Certified correlations of the spin-(5/2, ½) Heisenberg ladder with staggered dimerization

Each cell n ∈ ℤ has spins aₙ and bₙ of lengths 5/2 and ½ (ħ = 1), and

H = Σₙ [bₙ·aₙ₊₁ + 0.75 aₙ·bₙ₊₁ + 0.5 aₙ·bₙ].

Bound the mean of O = bₙ·aₙ₊₂, averaged over n, in every ground state, and then other correlations.

Bounds, including those on probabilities, are rounded outwards (lower ones down, upper ones up). Widths and probabilities come from the printed bounds.

The spectrum of O runs from −1.75 to 1.25. A matrix-product state of bond dimension χ = 48 has energy at most U = −3.1938 per cell. A ground state of H is a trial state for H + tΣₙO, so if that operator's energy is at least L(t), then t⟨O⟩ ≥ L(t) − U.

For t = 0.5, that operator is the sum of the translates of

K = 0.4 b₁·a₂ + 0.6 b₂·a₃ + 0.75 a₁·b₂ + 0.2 a₁·b₁ + 0.3 a₂·b₂ + 0.5 b₁·a₃.

The lowest sectors of K begin at −3.245 for total spin 9/2, −3.592 for 11/2 and −3.9481 for 13/2. So ⟨O⟩ ≥ (−3.949 + 3.1938)/0.5 ≥ −1.511.

For t = −0.25, take

K = 0.2 b₁·a₂ + 0.8 b₂·a₃ + 0.75 a₁·b₂ + 0.2 a₁·b₁ + 0.3 a₂·b₂ − 0.25 b₁·a₃.

The lowest sectors of K begin at −2.767 for total spin 9/2, −2.925 for 11/2 and −3.062 for 13/2. So ⟨O⟩ ≤ (−3.062 + 3.1938)/(−0.25) ≤ −0.527.

Averaged over translations, any state's density matrix on the consecutive sites b₁, a₂, b₂, a₃, b₃, a₄, b₄ (written b₁…b₄) has equal marginals on its first and last five spins. Minimizing the energy over all such matrices, at round values of t picked with hindsight from the optimization below, gives:

t | L(t) | ⟨O⟩
−0.5 | −2.849 | ≤ −0.689
−0.2 | −2.9961 | ≤ −0.988
−0.1 | −3.0949 | ≤ −0.989
0.2 | −3.4969 | ≥ −1.516
0.5 | −3.941 | ≥ −1.495
1 | −4.712 | ≥ −1.519

With t optimized for each side, and shown rounded, the interval closes as follows. Each row rests on separate certificates, which are not printed. Widths are fractions of the operator's spectral range.

best cluster tried of each length, by L(0) | L(0) | best t (lower, upper) | ⟨O⟩ | width | time
a₁…a₃ | −3.216 | 0.43, −0.0952 | −1.503 to −0.940 | 19% | 0.3 s
a₁…b₃ | −3.214 | 0.43, −0.0959 | −1.503 to −0.940 | 19% | 0.5 s
b₁…b₄ | −3.214 | 0.41, −0.143 | −1.493 to −1.004 | 16% | 2 s

Without any U, b₁…b₄ allows −1.75 to 1.25; with U = −2.812 (χ = 1), −1.717 to 0.066; with U = −3.075 (χ = 2), −1.624 to −0.527.

The same method bounds other means. The last two columns, from the density matrix that gives L(0) and from the trial state, are uncertified.

operator | spectral range | proved on b₁…b₄ | width | at L(0) | trial state
bₙ·aₙ₊₁ | 3 | −1.594 to −1.412 | 6.1% | −1.511 | −1.508
aₙ·bₙ₊₁ | 3 | −1.505 to −1.289 | 7.2% | −1.405 | −1.388
aₙ·bₙ | 3 | −1.414 to −1.161 | 8.4% | −1.298 | −1.289
aₙ·aₙ₊₁ | 15 | 5.925 to 6.25 | 2.2% | 6.212 | 6.105
bₙ·bₙ₊₁ | 1 | 0.201 to 0.25 | 4.9% | 0.239 | 0.222
bₙ·aₙ₊₂ | 3 | −1.493 to −1.004 | 16% | −1.337 | −1.097
aₙ·aₙ₊₂ | 15 | 5.985 to 6.25 | 1.8% | 6.230 | 6.082
bₙ·bₙ₊₂ | 1 | 0.197 to 0.25 | 5.3% | 0.247 | 0.217
aₙ·bₙ₊₂ | 3 | −1.580 to −0.991 | 20% | −1.418 | −1.091

These averages over n have consequences. The spins bₙ and aₙ₊₁ are entangled for at least some n, as −1.412 < −1.25, the limit for separable states. The spins aₙ and bₙ₊₁ are entangled for at least some n, as −1.289 < −1.25. The spins aₙ and bₙ add up to 2 with mean probability 80.3 to 88.8%.